One qubit and two modes with transverse and anisotropic coupling

With Pauli matrices X, Y, Z and untruncated oscillators a and b, in units of a's quantum,
H = 0.25Z + a†a + 1.5b†b + 0.5X(a + a†) + [(0.8X − 0.4iY)b† + h.c.].
Bound the ground energy E from below, by sums of squares and by constraints on the ground state's moments.

Bounds are rounded outwards (lower ones down, upper ones up). Gaps and percentages come from the printed numbers, unless stated otherwise.

H is real and commutes with Z(−1)^(a†a + b†b). A Ritz state with up to 10 quanta gives E ≤ −0.79011599, which is S ≈ 0.540 below the uncoupled level at −0.250. Dropping the squares A†A with A = 0.5X + a and 1.5A†A with A = (8/15)X − (4/15)iY + b leaves −47/60 − (53/300)Z, so E ≥ −0.9600, a gap of 0.31 S.

Any other squares A†A may be dropped too, if what remains acts on the qubit alone. Letting A combine a, a†, b, b† and qubit operators of the same symmetry gives −0.8539, closing 62% of that gap. Further terms in A, the best pair first:
Zb and Zb†: −0.8069, 90% closed (in their place, the pair with Za would reach about −0.8241).
Za and Za†: −0.7972, 96% closed.

Rounded, such a certificate is H = R + Σ Qᵢⱼvᵢ†vⱼ, with Q positive semidefinite and given by its lower triangle:
v = (X, iY, a, a†, b, b†, Za, Za†, Zb, Zb†),
Q = [0.372; −0.098, 0.372; 0.235, 0.003, 0.49; 0.015, 0.003, 0, 0.01; 0.364, −0.155, −0.01, −0.018, 0.729; 0.036, 0.045, 0.018, 0.01, 0, 0.021; 0.003, 0.235, −0.008, 0, −0.01, 0.036, 0.49; 0.003, 0.015, 0, 0.008, −0.036, 0.01, 0, 0.01; −0.155, 0.364, −0.01, −0.036, −0.019, 0, −0.01, −0.018, 0.729; 0.045, 0.036, 0.036, 0.01, 0, 0.019, 0.018, 0.01, 0, 0.021].
Expanding reproduces H's terms with oscillators, for example:
Xa: 0.235 + 0.015 + 0.235 + 0.015 = 0.5
Xb: 0.364 + 0.036 + 0.364 + 0.036 = 0.8
iYb: 0.155 + 0.045 + 0.155 + 0.045 = 0.4
a†a: 0.49 + 0.01 + 0.49 + 0.01 = 1
b†b: 0.729 + 0.021 + 0.729 + 0.021 = 1.5
iYa: −0.003 + 0.003 − 0.003 + 0.003 = 0
ab: 0.018 − 0.018 + 0.018 − 0.018 = 0
b†a: −0.01 + 0.01 − 0.01 + 0.01 = 0
Za†a: −2·0.008 + 2·0.008 = 0
Zab: 0.036 − 0.036 − 0.036 + 0.036 = 0
What remains is R = −0.806, so E ≥ −0.806. This short version closes 91% of the first gap.

Allowing every A that is linear in the oscillators is the same as minimizing ⟨H⟩ over moments of degree 2 with all ⟨A†A⟩ ≥ 0, and gives −0.7972. An eigenstate also has ⟨[H, O]⟩ = 0, which that optimum violates. Of the most violated cases, these four gain most, with shares from unrounded bounds:
[H, Xa] = −0.5 − Xa + 0.5iYa + 0.8(Zab − Zb†a) has the mean 0.025. Imposed alone, it closes 6.3% of what is left.
[H, Xb] = −0.8 − 0.4Z − 1.5Xb + 0.5iYb + 0.8(Zb² − Zb†b) has the mean 0.033. Imposed alone, it closes 5.0% of what is left.
[H, iYa] = −0.5Z + 0.5Xa − iYa − Za² − Za†a − 1.6(Zab + Zb†a) has the mean −0.030. Imposed alone, it closes 1.7% of what is left.
[H, iYb] = −0.4 − 0.8Z + 0.5Xb − 1.5iYb − Zab − Za†b − 1.6(Zb² + Zb†b) has the mean −0.030. Imposed alone, it closes 1.2% of what is left.
A ground state has ⟨O†[H, O]⟩ ≥ 0 as well, since O cannot lower its energy. The cases that limit the fourth moments are
O = a²: ⟨Xa†²a + 2a†²a²⟩ ≤ 0.
O = ab: ⟨0.8Xa†b†a − 0.4iYa†b†a + 0.5Xa†b†b + 2.5a†b†ab⟩ ≤ 0.
O = b²: ⟨1.6Xb†²b − 0.8iYb†²b + 3b†²b²⟩ ≤ 0.

In the table O runs over the products whose commutator fits the degree, and ⟨Oᵢ†[H, Oⱼ]⟩ is a positive matrix.
constraints | moments | lower bound | gap/S | time
degree 2: squares | 17 | −0.7972 | 0.013 | 10 ms
and [H, O] | 17 | −0.7962 | 0.011 | 10 ms
and O†[H, O] | 17 | −0.7962 | 0.011 | 20 ms
degree 4: squares alone | 75 | −0.7972 | 0.013 | 40 ms
and O†[H, O] for O = a², ab, b² | 75 | −0.79027 | 2.9e-4 | 30 ms
and [H, O] | 75 | −0.790213 | 1.8e-4 | 30 ms
and O†[H, O] | 75 | −0.79011604 | 9.3e-8 | 70 ms
Squares of degree 4 alone gain nothing, as their quartic terms cannot cancel. The solver's residuals are bounded with the ground state's ‖aᵏψ‖ ≤ 0.5ᵏ and ‖bᵏψ‖ ≤ 0.8ᵏ, which follow from taking those powers for O. Maximizing ⟨H⟩ under the last row's constraints gives E ≤ −0.7850 with no trial state.

With ⟨H⟩ held below the Ritz bound, the sixth row encloses these moments of the equal mixture of ground states:
moment | first row's optimum (uncertified) | proved
⟨Z⟩ | 0.252 | [0.2257, 0.2266]
⟨Xa⟩ | −0.438 | [−0.4252, −0.4249]
⟨Xb⟩ | −0.566 | [−0.5500, −0.5497]
⟨iYb⟩ | −0.295 | [−0.2823, −0.2818]
⟨a²⟩ | 0.219 | [0.2124, 0.2126]
⟨a†a⟩ | 0.197 | [0.1864, 0.1867]
⟨b†b⟩ | 0.348 | [0.3313, 0.3317]